A one-dimensional mixture of two Bose gases and one Fermi gas with contact repulsion

Spinless particles fill an infinite line, with ħ = 1, total density 1 and pair potentials λc δ(x − x′). We bound the ground-state energy per particle, E, at λ = 0.05, 0.1, 1 and 10.

Species | Density | Mass | c with A | c with B | c with C
A (boson) | 0.2 | 1 | 4 | 6 | 4
B (boson) | 0.2 | 1.25 | 6 | 4 | 2
C (fermion) | 0.6 | 1 | 4 | 2 | –

Bounds on E and e(γ) are rounded outwards (lower ones down, upper ones up). Gaps come from the printed numbers.

A Lieb–Liniger gas of density n, inverse mass μ and coupling g has the energy density μn³e(γ)/2, with γ = g/(μn). Here e rises from γ at weak coupling to π²/3, and is enclosed from its integral equation, at the unrounded γ. The lowest state of any symmetry is bosonic, so this is a lower bound for any set of species that share μ and g. Split H into such pieces, where the μ's of those that hold a species add to at most its 1/mass, and the g's of those that hold a pair to at most its λc. The pieces' energies add to a lower bound. Like fermions never meet, so their coupling counts as ∞.

λ | Piece | n | μ | g | γ | e(γ) ≥ | Energy
0.05 | ABC | 1 | 0.027 | 0.1 | 3.70 | 1.5213 | 0.02054
0.05 | AB | 0.4 | 0.773 | 0.1 | 0.323 | 0.25208 | 0.00624
0.05 | C | 0.6 | 0.973 | ∞ | ∞ | 3.2898 | 0.34571
So E ≥ 0.3724. Unused coupling: AB 0.1, AC 0.1.
0.1 | ABC | 1 | 0.053 | 0.2 | 3.77 | 1.536 | 0.0407
0.1 | AB | 0.4 | 0.747 | 0.2 | 0.669 | 0.4655 | 0.0111
0.1 | C | 0.6 | 0.947 | ∞ | ∞ | 3.289 | 0.3364
So E ≥ 0.388. Unused coupling: AB 0.2, AC 0.2.
1 | ABC | 1 | 0.53 | 2 | 3.77 | 1.5366 | 0.4072
1 | AC | 0.8 | 0.31 | 2 | 8.06 | 2.1524 | 0.1708
1 | B | 0.2 | 0.27 | 2 | 37.0 | 2.9624 | 0.0032
1 | C | 0.6 | 0.16 | ∞ | ∞ | 3.2898 | 0.0568
So E ≥ 0.638. Unused coupling: AB 4.
10 | ABC | 1 | 0.8 | 20 | 25.0 | 2.823 | 1.1292
10 | AC | 0.8 | 0.2 | 20 | 125 | 3.187 | 0.1632
So E ≥ 1.292. Unused coupling: AB 40, BB 20.

From above, a group of species shares one Lieb–Liniger wavefunction, with μ averaged over its particles and g over its pairs. Groups that overlap are independent, and add the mean field λc n n′ for each two of their species. Separate domains divide the line; n is then the density inside one, and its energy is weighted by its share.

λ | Group | Domain (share) | n | μ | g | γ | e(γ) ≤ | Energy
0.05 | AB | 1 (1) | 0.4 | 0.9 | 0.25 | 0.694 | 0.4797 | 0.01382
0.05 | C | 1 (1) | 0.6 | 1 | ∞ | ∞ | 3.290 | 0.35532
Mean field adds 0.03600, so E ≤ 0.4052.
0.1 | AB | 1 (1) | 0.4 | 0.9 | 0.5 | 1.39 | 0.8162 | 0.0235
0.1 | C | 1 (1) | 0.6 | 1 | ∞ | ∞ | 3.290 | 0.3553
Mean field adds 0.0720, so E ≤ 0.451.
1 | A | 1 (0.17) | 20/17 | 1 | 4 | 3.40 | 1.453 | 0.2011
1 | B | 2 (0.83) | 20/83 | 0.8 | 4 | 20.8 | 2.742 | 0.0127
1 | C | 2 (0.83) | 60/83 | 1 | ∞ | ∞ | 3.290 | 0.5158
Mean field adds 0.2892, so E ≤ 1.019.
10 | A | 1 (0.2) | 1 | 1 | 40 | 40.0 | 2.985 | 0.2985
10 | B | 2 (0.18) | 10/9 | 0.8 | 40 | 45.0 | 3.017 | 0.2980
10 | C | 3 (0.62) | 30/31 | 1 | ∞ | ∞ | 3.290 | 0.9243
So E ≤ 1.521.

Method | λ = 0.05 | λ = 0.1 | λ = 1 | λ = 10
E ≥, pieces of one species (0.02 s per λ) | 0.3602 | 0.363 | 0.375 | 0.378
E ≥, pieces of up to two species (0.06 s) | 0.3676 | 0.378 | 0.542 | 0.832
E ≥, pieces of up to three species (0.07 s) | 0.3724 | 0.388 | 0.638 | 1.292
E ≤, all independent | 0.4083 | 0.460 | 1.336 | 9.979
E ≤, one group | 1.5792 | 1.580 | 1.580 | 1.580
E ≤, all apart | 0.5781 | 0.670 | 1.184 | 1.521
E ≤, best grouping | 0.4052 | 0.451 | 1.019 | 1.521
best gap/upper bound | 8.1% | 14% | 37% | 15%